An electron in a layer with image forces and an electric field: local-energy bounds

In effective atomic units, H = −½ d²/dz² − 0.25/z + 2z acts in the 1D continuum region 0 < z < 2, with ψ = 0 on both walls. The 1/z term is the attraction to an image charge. The electric force is 2, towards the left wall. Bound E, the lowest level, from both sides.

Bounds, including intermediate ones, are rounded outwards (lower ones down, upper ones up). Gaps and shortfalls come from the printed numbers.

The term 2z is at least 0. Removing the wall at z = 2 lowers every level, to the Coulomb level n = 1, so E ≥ −0.25²/(2·1²) = −0.03125. A share 0.16 of the kinetic energy holds −0.25/z above its level n = 1, −0.03125/0.16. The other 0.84 sees the empty cavity, whose lowest level exceeds 1.233, so E ≥ 0.84·1.233 − 0.03125/0.16 ≥ 0.8404. The tangent 0.25/z ≤ (3/32)/z² + 1/6 turns the empty cavity's Bessel order 1/2 into 1/4. That function's first positive zero exceeds 2.78, so E ≥ 2.78²/8 − 1/6 ≥ 0.7993.

Put z = 2x and write ψ = f(x). On 0 < x < 1,
  Hf = [−x f″ − (1 − 32x²)f]/(8x).
The boundary conditions are f(0) = 0 and f(1) = 0. If f > 0 inside, E lies between the extremes of the local energy e = Hf/f (Barta). For e to stay finite, f needs f″(0) = −f′(0) and f″(1) = 0.

For f = a₀ + a₁x + a₂x² + a₃x³ + a₄x⁴ that means a₀ = 0, a₁ + 2a₂ = 0, a₀ + a₁ + a₂ + a₃ + a₄ = 0 and a₂ + 3a₃ + 6a₄ = 0, so f = 6x − 3x² − 7x³ + 4x⁴ = x(1 − x)(6 + 3x − 4x²). Then e = (45 + 196x + 96x² − 128x³)/(48 + 24x − 32x²), which is least at x = 0 and greatest at x = 1, so 0.9375 ≤ E ≤ 5.225.

Degree 5 allows:
  f = x(1 − x)(2 + x − 4x² + 2x³) = 2x − x² − 5x³ + 6x⁴ − 2x⁵,
  f′ = 2 − 2x − 15x² + 24x³ − 10x⁴,
  f″ = −2 − 30x + 72x² − 40x³,
  8x·Hf = 31x² − 3x³ + 2x⁴ − 158x⁵ + 192x⁶ − 64x⁷,
  e = (31 + 28x + 30x² − 128x³ + 64x⁴)/(16 + 8x − 32x² + 16x³).
Expand both polynomials in x^j(1 − x)^(4 − j):
j | numerator | denominator | ratio
0 | 31 | 16 | 1.94
1 | 152 | 72 | 2.11
2 | 300 | 88 | 3.41
3 | 140 | 40 | 3.50
4 | 25 | 8 | 3.13
The denominators are positive, so f has no other zero and e is a weighted mean of the ratios. Rows 0 and 3, rounded outwards, prove 1.93 ≤ E ≤ 3.50.

Degree 10 does better:
  f = x(1 − x)(20 + 10x − 61x² + 16x³ + 82x⁴ − 93x⁵ + 35x⁶ − 2x⁸) = 20x − 10x² − 71x³ + 77x⁴ + 66x⁵ − 175x⁶ + 128x⁷ − 35x⁸ − 2x⁹ + 2x¹⁰,
  f′ = 20 − 20x − 213x² + 308x³ + 330x⁴ − 1050x⁵ + 896x⁶ − 280x⁷ − 18x⁸ + 20x⁹,
  f″ = −20 − 426x + 924x² + 1320x³ − 5250x⁴ + 5376x⁵ − 1960x⁶ − 144x⁷ + 180x⁸,
  8x·Hf = 436x² − 213x³ − 1717x⁴ + 2912x⁵ − 2737x⁶ + 3944x⁷ − 5421x⁸ + 3918x⁹ − 1122x¹⁰ − 64x¹¹ + 64x¹²,
  e = (436 + 223x − 1494x² + 1418x³ − 1319x⁴ + 2625x⁵ − 2796x⁶ + 1122x⁷ − 64x⁹)/(160 + 80x − 488x² + 128x³ + 656x⁴ − 744x⁵ + 280x⁶ − 16x⁸).
Expand both polynomials in x^j(1 − x)^(9 − j):
j | numerator | denominator | ratio
0 | 436 | 160 | 2.7250
1 | 4147 | 1520 | 2.7283
2 | 15986 | 5912 | 2.7040
3 | 33828 | 12392 | 2.7298
4 | 43239 | 15816 | 2.7339
5 | 35556 | 13136 | 2.7068
6 | 19696 | 7264 | 2.7115
7 | 7130 | 2608 | 2.7339
8 | 1519 | 560 | 2.7125
9 | 151 | 56 | 2.6964
Rows 9 and 7 prove 2.6964 ≤ E ≤ 2.7339. Subdivision sharpens that to 2.6964 ≤ E ≤ 2.7253, with e least at x = 1.

The next level is Δ ≈ 3.87 higher. Polynomials fitted to flatten e about a numerical solution's energy, checked exactly, give:
degree | lower | upper | gap/Δ | seconds
6 | 2.62 | 2.87 | 0.065 | 0.006
8 | 2.707 | 2.733 | 0.0067 | 0.01
10 | 2.7196 | 2.7214 | 4.7e-4 | 0.02
12 | 2.720518 | 2.720542 | 6.2e-6 | 0.02
15 | 2.720530068 | 2.720530153 | 2.2e-8 | 0.03

At E ≈ 2.721 the eigenfunction's series begins x − 0.5x² − 3.54x³ + 3.87x⁴ + 2.86x⁵, and f/20 begins x − 0.5x² − 3.55x³ + 3.85x⁴ + 3.3x⁵. The printed f of degree 10 has ⟨z⟩ ≈ 0.8325, against 0.8326 for the eigenfunction (both uncertified). Its bounds are 0.0075 Δ apart, while its mean energy is only 8.7e-8 Δ above E (from unrounded values). The comparison bounds fall short of the best upper bound by 0.71 Δ (free atom), 0.49 Δ (shared kinetic energy) and 0.50 Δ (inverse-square tangent).

The lowest level of H + gz is concave in g, with slope ⟨z⟩. Local-energy bounds put it above 2.7288534 at g = 0.01, above 2.7122006 at g = −0.01 and below 2.7205302 at g = 0. The two chords give 0.83232 ≤ ⟨z⟩ ≤ 0.83296.